A spin-1 Coulomb problem with Rashba coupling, in a Zeeman field

In effective atomic units, H = ½p² + 0.2(S_xp_y − S_yp_x) − S_z − 1/r, with spin-1 matrices S. Enclose E, the lowest level with J_z = L_z + S_z = 1 and odd parity in z, in the 3D continuum.

Bounds are rounded outwards (lower ones down, upper ones up). Gaps and percentages come from the printed numbers.

Without the attraction, H₀ has the lowest band ½p² − √((0.2p_y)² + (0.2p_x)² + 1²). At its minimum the spin lies along the field, and the energy is E₀ = −1.

Absorbing the coupling into a matrix gauge field costs at most (0.04 + 0.04)/2, so the diamagnetic inequality in z > 0 gives E ≥ −0.125 − 0.04 − 1 = −1.165. Giving 0.48p² to the attraction puts its lowest level in this sector, n = 2, at −0.125/0.96. Then the band of H₀ − 0.48p² starts at −1. Together, E ≥ −1.1303. From above, the trial function r e^(−λr) with nℓ, m, spin = 2p, 0, +1 has ⟨H⟩ = 0.5λ² − 0.5λ − 1, and λ = 0.5 gives E ≤ −1.125.

To prove E ≥ ε, show that H − ε has no negative eigenvalue. For a share t of the kinetic energy, write H − ε = [t(p² + λ²)/2 − 1/r] + W. The bracket is diagonal in the Sturmians, which are Coulomb functions with the common exponent λ and ⟨1/r⟩ = 1. Its entries are tλn − 1, with n = radial nodes + ℓ + 1, so only the first few are negative. If W ≥ 0, then W ≥ WP(PWP)⁻¹PW for any projector P (Aronszajn), and with P on a few Sturmians that leaves a finite matrix.

Now P takes all Sturmians with n ≤ N. The upper bound is Rayleigh–Ritz's in the same shells, with its own λ, and both are checked in interval arithmetic.
N | functions | λ | t | lower | upper | gap/binding | seconds, given λ
2 | 1 | 0.55 | 0.89 | −1.1347 | −1.1250 | 0.077 | 0.009
3 | 3 | 0.6 | 0.7 | −1.12714 | −1.12665 | 0.0039 | 0.009
4 | 7 | 0.6 | 0.7 | −1.126838 | −1.126772 | 5.2e-4 | 0.009
6 | 19 | 0.6 | 0.7 | −1.1267885 | −1.12678698 | 1.2e-5 | 0.01
8 | 37 | 0.8 | 0.39 | −1.126787362 | −1.126787311 | 4.0e-7 | 0.01
The binding energy obeys 0.126787311 ≤ E₀ − E ≤ 0.126787362, and relative gaps use its lower end. The earlier lower bounds fall short of the best upper one by 30% (diamagnetic inequality) and 2.8% (shared kinetic energy).

Perturbation theory from −1/8 adds −1 at first order, and −0.02 (ℓ = 2) at second order. Its total, −1.1450, is below the best lower bound by 14% of the binding energy.

Keeping only the lowest angular momenta, at N = 6 and the same λ, with t searched afresh:
max ℓ | its weight in ψ at N = 8 (uncertified) | lower | upper
1 | 0.9983 | −1.139 | −1.1249
2 | 0.0016 | −1.126852 | −1.126771
3 | 7.8e-5 | −1.1267894 | −1.12678681
4 | 1.4e-7 | −1.1267885 | −1.12678698

The best Ritz function's moments (uncertified), with the first trial's in brackets, are ⟨1/r⟩ ≈ 0.253 (0.250), ⟨r⟩ ≈ 4.93 (5.00), ⟨S_xp_y − S_yp_x⟩ ≈ −0.0182 (0) and ⟨S_z⟩ ≈ 0.998 (1.00).

Other levels, bounded the same way:
sector | level | lower | upper | level − E ≥ | ≤
J_z = 1, even in z | 1 | −1.50728 | −1.50725 | −0.38050 | −0.38046
J_z = 0, even in z | 1 | −1.13107 | −1.13106 | −0.00429 | −0.00427
J_z = 2, even in z | 1 | −1.12860 | −1.12859 | −0.00182 | −0.00180

The sector's lowest level of H + gS_z is concave in g, and its slope is the mean ⟨S_z⟩. So the chords between lower bounds at ±g and E ≤ −1.126787311 enclose that mean.
g | lower at g | lower at −g | mean ≥ | ≤
0.3 | −0.827453060 | −1.426406887 | 0.99778 | 0.99874
0.03 | −1.096837124 | −1.156740241 | 0.998339 | 0.998431
0.003 | −1.123792216 | −1.129782535 | 0.998365 | 0.998408